Closed-form bounds for a benzenoid C₃₁H₁₇ radical of eight rings in the Hubbard model

The molecule is C₃₁H₁₇, with the SMILES [CH]1C=C2C(=CC3=CC4=C5C=CC=CC5=CC5=C4C4=C3C2=CC=C4C=C5)C2=CC=CC=C12. Its 31 carbons, numbered in that order, have one π orbital each, and the 38 bonds are 1–2–…–25, 26–27–28–29–30–31, 1–31, 3–20, 4–26, 6–19, 8–17, 9–14, 16–25, 18–23 and 26–31. The Hamiltonian is H = −t Σ hᵢⱼ + U Σ nᵢ↑nᵢ↓, where hᵢⱼ = Σσ (c†ᵢσ cⱼσ + h.c.) hops along a bond. Here t = 1 and U = 4, so energies are in units of t.

We bracket E₀, the lowest energy of this finite lattice model with 31 π electrons, from the bond graph and its spectrum. Working figures are rounded, while bounds come from interval arithmetic.

Bounds are rounded outwards (lower ones down, upper ones up), and working figures to the nearest. Gaps and percentages come from the printed bounds.

The graph is bipartite, with the 16 atoms 1, 3, 5, 7, 9, 11, 13, 15, 17, 19, 21, 23, 25, 26, 28 and 30 on one sublattice and 15 on the other, so by Lieb's theorem the ground state has spin 1/2. Its adjacency matrix A has one zero eigenvalue, and the others are ±x, where y = x² solves y¹⁵ − 38y¹⁴ + 644y¹³ − … − 5004 = 0. So x = 2.646, 2.424, 2.209, 1.980, 1.810, 1.647, 1.470, 1.364, 1.272, 1.155, 1.067, 0.883, 0.801, 0.726 and 0.524. Dropping the repulsion gives E₀ ≥ −2Σx ≥ −43.956.

Langer and Mattis's bound splits H − 31 by spin, into two copies of Tσ + Σsᵢ(nᵢσ − ½), where Tσ is one spin's hopping and sᵢ = 2nᵢ,−σ − 1 = ±1 is conserved. With s the diagonal matrix of those signs, each is at least −½tr√(A² + 1 − (As + sA)). Changing sign on one sublattice reverses only the last term, so by concavity it can be dropped:
E₀ ≥ 31 − tr√(A² + 1) ≈ 31 − 2(2.829 + 2.622 + 2.425 + 2.218 + 2.068 + 1.927 + 1.778 + 1.691 + 1.618 + 1.528 + 1.462 + 1.334 + 1.281 + 1.236 + 1.129) − 1 = −24.292, and the certified bound is E₀ ≥ −24.292.

Counting closed walks avoids the eigenvalues. From tr A² = 76, Jensen's inequality gives E₀ ≥ 31 − 31√(76/31 + 1) ≥ −26.594. The graph has 38 bonds, 59 two-bond paths, 93 three-bond paths, 14 three-armed stars and eight 6-cycles, so tr A⁴ = 2×38 + 4×59 = 312 and tr A⁶ = 2×38 + 12×59 + 6×93 + 12×14 + 12×8 = 1606. The Gauss rule with these moments of y = x² has nodes at the roots of 1948y² − 13037y + 12356, 1.1430 and 5.5495, with weights 21.7937 and 9.2063. It can only overestimate √(y + 1), whose fourth derivative is negative, so E₀ ≥ −24.465, which recovers 92% of the 2.302 that Jensen lost.

For upper bounds, let the two spins fill the negative levels of −A with opposite staggered potentials ±Δ. At Δ = 1.5, with ω = √(x² + Δ²), each eigenvalue ±x contributes −x²/ω to the hopping energy and Δ/ω to the total staggered moment.

x | eigenvalues | ω | x²/ω | Δ/ω
2.646 | 2 | 3.042 | 2.302 | 0.493
2.424 | 2 | 2.851 | 2.061 | 0.526
2.209 | 2 | 2.670 | 1.828 | 0.562
1.980 | 2 | 2.484 | 1.578 | 0.604
1.810 | 2 | 2.351 | 1.393 | 0.638
1.647 | 2 | 2.228 | 1.218 | 0.673
1.470 | 2 | 2.100 | 1.029 | 0.714
1.364 | 2 | 2.027 | 0.918 | 0.740
1.272 | 2 | 1.967 | 0.823 | 0.763
1.155 | 2 | 1.893 | 0.705 | 0.792
1.067 | 2 | 1.841 | 0.618 | 0.815
0.883 | 2 | 1.741 | 0.448 | 0.862
0.801 | 2 | 1.700 | 0.377 | 0.882
0.726 | 2 | 1.666 | 0.316 | 0.900
0.524 | 2 | 1.589 | 0.173 | 0.944
0.000 | 1 | 1.500 | 0.000 | 1.000

The hopping energy is −31.574, and the moment per atom is m = 0.7360. Each atom's double occupancy is (1 − mᵢ²)/4, and uneven moments only lower the total, so this spin-density wave's repulsion is at most 31(1 − m²) ≈ 14.207, and E₀ ≤ −17.367. A self-consistent unrestricted determinant reaches −17.421, with |n↑ − n↓| = 0.78 (15), 0.77 (1, 5, 7, 13, 22, 24, 25, 30), 0.76 (2, 10, 11, 12, 21, 27, 28, 29), 0.68 (3, 4, 9, 20, 26) and 0.67 (6, 8, 14, 16, 17, 18, 19, 23, 31) on the atoms in brackets.

A product of singlets puts the six-electron ground state on the hexagons {3, 4, 5, 6, 19, 20}, {9, 10, 11, 12, 13, 14}, {16, 17, 18, 23, 24, 25} and {26, 27, 28, 29, 30, 31} (at most −3.6687 each) and the two-electron one on 1–2, 7–8 and 21–22 (2 − √8 = −0.8284 each), and leaves one electron on atom 15. The other 11 bonds average to zero, so E₀ ≤ −17.160.

With the unrestricted determinant, −24.292 ≤ E₀ ≤ −17.421, a gap of 39% of that state's binding energy from separate atoms. Redoing the closed-form constructions at other U gives:

U | E₀ ≥ | ≤ spin-density wave | ≤ product of singlets | gap to the best of these
0.5 | −40.402 | −40.084 | −34.397 | 0.79%
1 | −37.228 | −36.215 | −31.089 | 2.8%
2 | −31.896 | −28.534 | −25.345 | 12%
8 | −15.855 | −9.267 | −9.608 | 65%
16 | −8.972 | −4.719 | −4.979 | 80%